A sum of squares for free fermions on a triangle with three tails

The c are fermion operators, and n = c†c. There are N particles. Enclose the lowest eigenvalue E₀ of
  (a) H = −(c†₁c₂ + c†₁c₃ + c†₁c₄ + 3c†₂c₃ + 3c†₂c₅ + 3c†₃c₆ + h.c.); N = 4
  (b) H = 3n₄ + 3n₅ + 3n₆ − (c†₁c₂ + c†₁c₃ + 2c†₁c₄ + c†₂c₃ + 2c†₂c₅ + 2c†₃c₆ + h.c.); N = 2

Bounds are rounded outwards (lower ones down, upper ones up). Unless stated otherwise, percentages come from the rounded numbers as printed.

(a) The aim is to write the energy as a constant plus squares A†A, whose means cannot be negative. H is unchanged by complex conjugation and the site permutation (2 3)(5 6). Average the ground state over the group that these generate, and write ≃ between operators that then have equal means. Then H ≃ −4c†₁c₂ − 2c†₁c₄ − 6c†₂c₃ − 12c†₂c₅. Take
  A₁ = 2c₁ + 4c₂ − 7c₃ − c₄ + 6c₆
    A₁†A₁ = 4n₁ + 16n₂ + 49n₃ + n₄ + 36n₆ + (8c†₁c₂ − 14c†₁c₃ − 2c†₁c₄ + 12c†₁c₆ − 28c†₂c₃ − 4c†₂c₄ + 24c†₂c₆ + 7c†₃c₄ − 42c†₃c₆ − 6c†₄c₆ + h.c.) ≃ 4n₁ + 65n₂ + n₄ + 36n₅ − 12c†₁c₂ − 4c†₁c₄ + 24c†₁c₅ − 56c†₂c₃ + 6c†₂c₄ − 84c†₂c₅ + 48c†₂c₆ − 12c†₄c₅
  A₂ = 5c†₁ + c†₂ + 5c†₄ − 2c†₆
    A₂†A₂ = 55 − 25n₁ − n₂ − 25n₄ − 4n₆ − (5c†₁c₂ + 25c†₁c₄ − 10c†₁c₆ + 5c†₂c₄ − 2c†₂c₆ − 10c†₄c₆ + h.c.) ≃ 55 − 25n₁ − n₂ − 25n₄ − 4n₅ − 10c†₁c₂ − 50c†₁c₄ + 20c†₁c₅ − 10c†₂c₄ + 4c†₂c₆ + 20c†₄c₅
  A₃ = 2c†₁ + 8c†₂ + 3c†₃ + 7c†₅
    A₃†A₃ = 126 − 4n₁ − 64n₂ − 9n₃ − 49n₅ − (16c†₁c₂ + 6c†₁c₃ + 14c†₁c₅ + 24c†₂c₃ + 56c†₂c₅ + 21c†₃c₅ + h.c.) ≃ 126 − 4n₁ − 73n₂ − 49n₅ − 44c†₁c₂ − 28c†₁c₅ − 48c†₂c₃ − 112c†₂c₅ − 42c†₂c₆
  (Σn − 4) ≃ −4 + n₁ + 2n₂ + n₄ + 2n₅, whose mean is 0
Let W = 3A₁†A₁ + 2A₂†A₂ + 4A₃†A₃ + 49(Σn − 4), and compare it with the energy term by term:
operator | coefficient in W | in 60H
c†₁c₂ | 3·(−12) + 2·(−10) + 4·(−44) = −232 | −240
c†₁c₄ | 3·(−4) + 2·(−50) = −112 | −120
c†₂c₃ | 3·(−56) + 4·(−48) = −360 | −360
c†₂c₅ | 3·(−84) + 4·(−112) = −700 | −720
n₁ | 3·4 + 2·(−25) + 4·(−4) + 49 = −5 | 0
c†₁c₅ | 3·24 + 2·20 + 4·(−28) = 0 | 0
n₂ | 3·65 + 2·(−1) + 4·(−73) + 49·2 = −1 | 0
c†₂c₄ | 3·6 + 2·(−10) = −2 | 0
c†₂c₆ | 3·48 + 2·4 + 4·(−42) = −16 | 0
n₄ | 3 + 2·(−25) + 49 = 2 | 0
c†₄c₅ | 3·(−12) + 2·20 = 4 | 0
n₅ | 3·36 + 2·(−4) + 4·(−49) + 49·2 = 2 | 0
1 | 2·55 + 4·126 + 49·(−4) = 418 | 0
So 60H ≃ W − 418 + 5n₁ + n₂ − 2n₄ − 2n₅ − 8c†₁c₂ − 8c†₁c₄ + 2c†₂c₄ − 20c†₂c₅ + 16c†₂c₆ − 4c†₄c₅. As ⟨W⟩ ≥ 0 and products of n's have means in [0, 1] and the other terms in [−½, ½], E₀ ≥ (−418 − 2 − 2 − 4 − 4 − 1 − 10 − 8 − 2)/60 = −451/60 ≥ −7.5167.

For an upper bound, take the state (unnormalized; a ket lists its sites' occupations, and its own creation operators stand in the order of those sites):
  4|111100⟩ + 2|110110⟩ − 5|110101⟩ − |110011⟩ + 5|101110⟩ − 2|101101⟩ − |101011⟩ + 5|100111⟩ + 2|011110⟩ + 2|011101⟩ + 3|010111⟩ + 3|001111⟩ on sites 1, 2, 3, 4, 5 and 6, with ⟨c†₁c₂⟩ = ⟨c†₁c₃⟩ = 21/127, ⟨c†₁c₄⟩ = 6/127, ⟨c†₂c₃⟩ = 30/127, ⟨c†₂c₅⟩ = ⟨c†₃c₆⟩ = 51/127
This gives −4·(21/127) − 2·(6/127) − 6·(30/127) − 12·(51/127) = −888/127 from the hopping. So ⟨H⟩ = −888/127 ≤ −6.9921.

Hence −7.5167 ≤ E₀ ≤ −6.9921, a gap of 7.5% of the energy that the trial state gains by hopping (6.992). Numerically (uncertified) E₀ ≈ −7.0642, so the lower bound has 86% of the slack. Of the unrounded lower bound's slack in the ground state, in shares rounded to add up, the squares in turn hold 10%, under 1%, 4%, and the leftover terms 86%.

(b) H is unchanged by complex conjugation and the site permutations (1 2 3)(4 5 6) and (1 2)(4 5). Average the ground state over the group that these generate, and write ≃ between operators that then have equal means. Then H ≃ 9n₄ − 6c†₁c₂ − 12c†₁c₄. Take
  A₁ = 4c₁ − 10c₃ − c₄ + 2c₅ + 20c₆
    A₁†A₁ = 16n₁ + 100n₃ + n₄ + 4n₅ + 400n₆ − (40c†₁c₃ + 4c†₁c₄ − 8c†₁c₅ − 80c†₁c₆ − 10c†₃c₄ + 20c†₃c₅ + 200c†₃c₆ + 2c†₄c₅ + 20c†₄c₆ − 40c†₅c₆ + h.c.) ≃ 116n₁ + 405n₄ − 80c†₁c₂ − 408c†₁c₄ + 156c†₁c₅ + 36c†₄c₅
  A₂ = 4c†₁ + 4c†₂ + 3c†₃ + c†₄ + 2c†₅ + 2c†₆
    A₂†A₂ = 50 − 16n₁ − 16n₂ − 9n₃ − n₄ − 4n₅ − 4n₆ − (16c†₁c₂ + 12c†₁c₃ + 4c†₁c₄ + 8c†₁c₅ + 8c†₁c₆ + 12c†₂c₃ + 4c†₂c₄ + 8c†₂c₅ + 8c†₂c₆ + 3c†₃c₄ + 6c†₃c₅ + 6c†₃c₆ + 2c†₄c₅ + 2c†₄c₆ + 4c†₅c₆ + h.c.) ≃ 50 − 41n₁ − 9n₄ − 80c†₁c₂ − 36c†₁c₄ − 74c†₁c₅ − 16c†₄c₅
  (Σn − 2) ≃ −2 + 3n₁ + 3n₄, whose mean is 0
Let W = A₁†A₁ + 2A₂†A₂ − 11(Σn − 2):
operator | in W | in 40H
c†₁c₂ | −80 + 2·(−80) = −240 | −240
c†₁c₄ | −408 + 2·(−36) = −480 | −480
n₄ | 405 + 2·(−9) − 11·3 = 354 | 360
n₁ | 116 + 2·(−41) − 11·3 = 1 | 0
c†₁c₅ | 156 + 2·(−74) = 8 | 0
c†₄c₅ | 36 + 2·(−16) = 4 | 0
1 | 2·50 − 11·(−2) = 122 | 0
So 40H ≃ W − 122 − n₁ + 6n₄ − 8c†₁c₅ − 4c†₄c₅. Thus E₀ ≥ (−122 − 1 − 4 − 2)/40 = −3.225.

For an upper bound, fill the orthogonal orbitals (−2, −2, 4, −1, −1, 2) and (3, 3, 3, 1, 1, 1). Then γᵢⱼ = ⟨c†ᵢcⱼ⟩ is the sum of vᵢvⱼ/|v|² over the orbitals v, so γ₁₁ = γ₂₂ = γ₁₂ = 13/30, γ₃₃ = 5/6, γ₄₄ = γ₅₅ = 1/15, γ₆₆ = γ₁₄ = γ₂₅ = 1/6, γ₁₃ = γ₂₃ = 1/30, γ₃₆ = 11/30. This gives −2·(13/30) − 4·(1/30) − 8·(1/6) − 4·(11/30) = −19/5 from the hopping and 6·(1/15) + 3·(1/6) = 9/10 from the site terms. So ⟨H⟩ = −29/10 = −2.9.

Hence −3.225 ≤ E₀ ≤ −2.9, a gap of 8.6% of the energy that the trial state gains by hopping (3.8). Numerically E₀ ≈ −2.9376, so the lower bound has 88% of the slack. The squares hold 12%, 27%, and the leftover terms 61%.